Contact forces on a line: energy bounds for AAAABB with masses 1 : 3

Particles on a continuous line, at zero total momentum, have H = Σpᵢ²/2mᵢ − Σgᵢⱼ δ(xᵢ − xⱼ), with ħ = 1, masses m_A = 1 and m_B = 3, and couplings g_AA = 2, g_AB = 1 and g_BB = 1. Like particles are bosons. Bound the bottom E of the spectrum of AAAABB, and test its stability.

Bounds given as decimals are rounded outwards (lower ones down, upper ones up), and decimal values of ε down. Percentages come from the printed numbers.

Pairs. If the kinetic energy is shared out as Σaᵢⱼpᵢⱼ², with pᵢⱼ conjugate to xᵢ − xⱼ, each attractive pair contributes at least −g²/4a. With μ the reduced mass, the naive a = 1/(10μ) drops the pairs' overall motion, and Hall and Post's a = (mᵢ + mⱼ)/(2μΣm) does not. Their optimized version also mixes spectators' momenta into each pᵢⱼ (particles are numbered alphabetically). Percentages are gaps to the best upper bound, relative to its size.
The attractive pairs AA, AB and BB get a = (1/5, 2/15, 1/15) and E ≥ 6 × (−5) + 8 × (−15/8) − 15/4 = −195/4 (118%), or a = (1/5, 4/15, 1/5) and E ≥ 6 × (−5) + 8 × (−15/16) − 5/4 = −155/4 (73%). With p₁₂ = (p₁ − p₂)/2, p₁₅ = (p₁ − p₅)/2 − (1/12)(p₂ + p₃ + p₄) − (5/36)p₆ and p₅₆ = (p₅ − p₆)/2, the shares can be a = (0.3785, 0.1785, 0.1471), rounded down, and E ≥ −28.76 (29%).

Orderings. Cut space into the orderings of the particles, and split each contact's g into shares y and y′ for the two orderings that meet there. In one ordering, give the particles numbers u that step up by y from left to right. Completing the squares |∂ᵢΨ + 2mᵢuᵢΨ|², with Σmu shifted to 0, absorbs those shares and leaves the energy ε = −2[Σmu² − (Σmu)²/Σm], so E ≥ min ε. One choice is y = g/2. Another is Barta's, 2mᵢuᵢ = −∂ᵢ ln ψ for ψ = exp(−Σκᵢⱼ|xᵢ − xⱼ|) with κ = μg, and then ε is ψ's local energy. Mirror images are counted together.
Here κ = 1 (AA), 3/4 (AB) and 3/2 (BB).
ordering | ε for y = g/2 | 2mu from ψ | its ε
AAAABB | −701/20 | −9/2, −5/2, −1/2, 3/2, 3/2, 9/2 | −73/4
AAABAB | −119/5 | −9/2, −5/2, −1/2, 0, 3, 9/2 | −85/4
AAABBA | −101/5 | −9/2, −5/2, −1/2, 0, 3, 9/2 | −25
AABAAB | −134/5 | −9/2, −5/2, −3/2, 1, 3, 9/2 | −22
AABABA | −71/5 | −9/2, −5/2, −3/2, 1, 3, 9/2 | −103/4
AABBAA | −61/4 | −9/2, −5/2, −3/2, 3/2, 5/2, 9/2 | −109/4
ABAAAB | −191/5 | −9/2, −3, −1, 1, 3, 9/2 | −41/2
ABAABA | −22 | −9/2, −3, −1, 1, 3, 9/2 | −97/4
BAAAAB | −58 | −9/2, −3, −1, 1, 3, 9/2 | −67/4
Halving is limited by BAAAAB, where u = (0, 1/2, 3/2, 5/2, 7/2, 4) and E ≥ −2[69 − 20²/10] = −58 (159%). Barta's choice is limited by AABBAA, and gives E ≥ −109/4 (22%).

Best shares. Maximizing min ε, with y + y′ ≥ g at each contact, is a convex problem, whose solution is rounded here. The last column compares its multipliers with the orderings' probabilities in the best one-term trial state, each rounded so that they add up to 1.
ordering | y | ε | probability
AAAABB | 1, 1, 1, −0.18, 0.5 | −22.59 | 0.130 / 0.153
AAABAB | 1, 1, 0.38, 1.18, −0.33 | −22.52 | 0.125 / 0.134
AAABBA | 1, 1, 0.32, 0.5, 1.33 | −22.58 | 0.177 / 0.158
AABAAB | 1, 0.93, 0.62, 1, −0.38 | −22.51 | 0.114 / 0.120
AABABA | 1, 0.88, 0.68, 0.18, 1.38 | −22.52 | 0.161 / 0.142
AABBAA | 1, 0.82, 0.5, 0.82, 1 | −22.47 | 0.096 / 0.081
ABAAAB | 1.48, 0.07, 1, 1, −0.43 | −22.55 | 0.096 / 0.105
ABAABA | 1.43, 0.12, 1, 0.12, 1.43 | −22.43 | 0.068 / 0.062
BAAAAB | −0.48, 1, 1, 1, −0.48 | −22.49 | 0.033 / 0.045
So E ≥ −22.59, and with six decimals in y, E ≥ −22.53 (0.67%, 0.1 s).

Upper bounds. The state exp(−Σ c × gap between neighbours) is continuous if each rate c depends only on the two groups that the gap separates, and an ordering then has weight Π1/c, as does its mirror image.
Barta's ψ has c = 9/2 (A|AAABB), 9/2 (B|AAAAB), 7 (AA|AABB), 15/2 (AB|AAAB), 6 (BB|AAAA), 15/2 (AAA|ABB) and 17/2 (AAB|AAB), and the weighted mean of its ε gives E ≤ −22.12. Rates (4.4, 5.2, 6.9, 7.9, 6.9, 7.8, 8.7) give −22.32, and a sum of six such terms gives −22.38 (7.5 s).

Result. The same method bounds the fragments, whose energies are the break-up thresholds. For the whole cluster, −22.53 ≤ E ≤ −22.38. The thresholds obey E(AAAAB) ≥ −14.89, E(AAABB) ≥ −11.88, E(AAAA) + E(BB) ≥ −10.75 and E(AAAB) + E(AB) ≥ −7.19, and the rest are no lower than the last, so AAAABB is stable by at least 7.4.